Consistent marginals for the XYZ chain

Each site n ∈ ℤ has a spin ½, with Pauli matrices Xₙ, Yₙ, Zₙ, and

H = Σₙ [XₙXₙ₊₁ + 0.25 YₙYₙ₊₁ − 2 ZₙZₙ₊₁].

Bound the ground-state energy per site, e, by requiring a cluster's density matrix to look translation invariant.

Gaps and percentages come from the printed, rounded numbers.

On sites 1…4, sharing each term equally among its copies gives

K = (1/3) (X₁X₂ + X₂X₃ + X₃X₄) + (1/12) (Y₁Y₂ + Y₂Y₃ + Y₃Y₄) − (2/3) (Z₁Z₂ + Z₂Z₃ + Z₃Z₄),

whose translates add up to H. The sectors of K begin at −2.1966002 for even parity of the number of steps down from all spins up and −1.219 for odd. So e ≥ −2.19661 (bounds are verified and rounded outwards). Averaged over translations, the true state has the same reduced density matrix (marginal) on sites 1, 2, 3 and on 2, 3, 4, and minimizing ⟨K⟩ under that condition raises the bound to −2.1439. To see what matters, each row below requires one more operator to have the same mean on all its copies in the cluster. Each was picked for its gain and simplicity, from up to 13 tried at that step.

operator | copies' means in the previous optimal density matrix | e ≥ | part of the full gain so far
XₙXₙ₊₁ | −0.61, −0.22, −0.61 | −2.1439 | 100%

The multipliers of these conditions add terms that cancel between translates. Rounded, they give the certificate

K′ = 0.25 X₁X₂ + 0.5 X₂X₃ + 0.25 X₃X₄ + 0.0625 Y₁Y₂ + 0.125 Y₂Y₃ + 0.0625 Y₃Y₄ − 0.5 Z₁Z₂ − Z₂Z₃ − 0.5 Z₃Z₄.

The sectors of K′ begin at −2.14384 for even parity and −1.508 for odd. The lowest is a root of 16λ³ − 81λ − 16. So e ≥ −2.1439.

On sites 1…5, equal shares give −2.1106, and equal marginals on 1…4 and on 2…5 give −2.0875.

operator | copies' means in the previous optimal density matrix | e ≥ | part of the full gain so far
ZₙZₙ₊₁ | 0.973, 0.906, 0.906, 0.973 | −2.0883 | 97%
XₙXₙ₊₁ | −0.277, −0.243, −0.243, −0.277 | −2.0875 | 100%

Rounded, the multipliers of these conditions give

K″ = 0.22 X₁X₂ + 0.28 X₂X₃ + 0.28 X₃X₄ + 0.22 X₄X₅ + 0.06 Y₁Y₂ + 0.065 Y₂Y₃ + 0.065 Y₃Y₄ + 0.06 Y₄Y₅ − 0.18 Z₁Z₂ − 0.82 Z₂Z₃ − 0.82 Z₃Z₄ − 0.18 Z₄Z₅.

The sectors of K″ begin at −2.0875 for even parity and −2.0875 for odd. So e ≥ −2.0875.

Matrix-product states of bond dimension χ give e ≤ −2.0726 (χ = 2) and −2.0733 (χ = 4 to 32). The best product state found has −2.0000, so the correlation energy is about 0.0733. The table's three lower bounds impose no condition, equal means for the terms of H, and equal marginals. The gap from the third to −2.0733 is given relative to the correlation energy.

cluster | states | no condition | terms of H | marginals | gap | time
1, 2, 3 | 8 | −2.1439 | −2.1439 | −2.1439 | 96% | 0.01 s
1…4 | 16 | −2.19661 | −2.1439 | −2.1439 | 96% | 0.01 s
1…5 | 32 | −2.1106 | −2.0875 | −2.0875 | 19% | 0.02 s
1…6 | 64 | −2.122 | −2.0875 | −2.0875 | 19% | 0.04 s
1…7 | 128 | −2.099 | −2.0769 | −2.0769 | 4.9% | 0.4 s

Hence −2.0769 ≤ e ≤ −2.0733. The lower bound comes from the marginals on sites 1…7, by a separate certificate that is not printed. On sites 1…7, operators outside H add nothing to the digits of −2.0769.

uncertified mean | optimum on 4 spins | on 7 | trial state
XₙXₙ₊₁ | −0.377 | −0.219 | −0.200
YₙYₙ₊₁ | 0.336 | 0.203 | 0.188
ZₙZₙ₊₁ | 0.925 | 0.954 | 0.960

The optimum has entropy under 0.01 bits on sites 1…4 but 1.00 on 1, 2, 3, a drop that no translation-invariant state can have. On 1…7 the drop is 0.12 bits.

With coefficient g on O = ZₙZₙ₊₁, equal marginals within sites 1…6 and freshly optimized trial states with χ ≤ 16 give:

g | e ≥ | e ≤ | product state | gap | ⟨O⟩ at the optimum | in the trial state
−0.5 | −1.0193 | −1.0167 | −1.0000 | 16% | 0.168 | 0.137
−1 | −1.229 | −1.178 | −1.000 | 29% | 0.664 | 0.645
−2 | −2.0875 | −2.0733 | −2.0000 | 19% | 0.945 | 0.960
−3 | −3.0538 | −3.0477 | −3.0000 | 13% | 0.979 | 0.983
−4 | −4.0389 | −4.0355 | −4.0000 | 9.6% | 0.989 | 0.991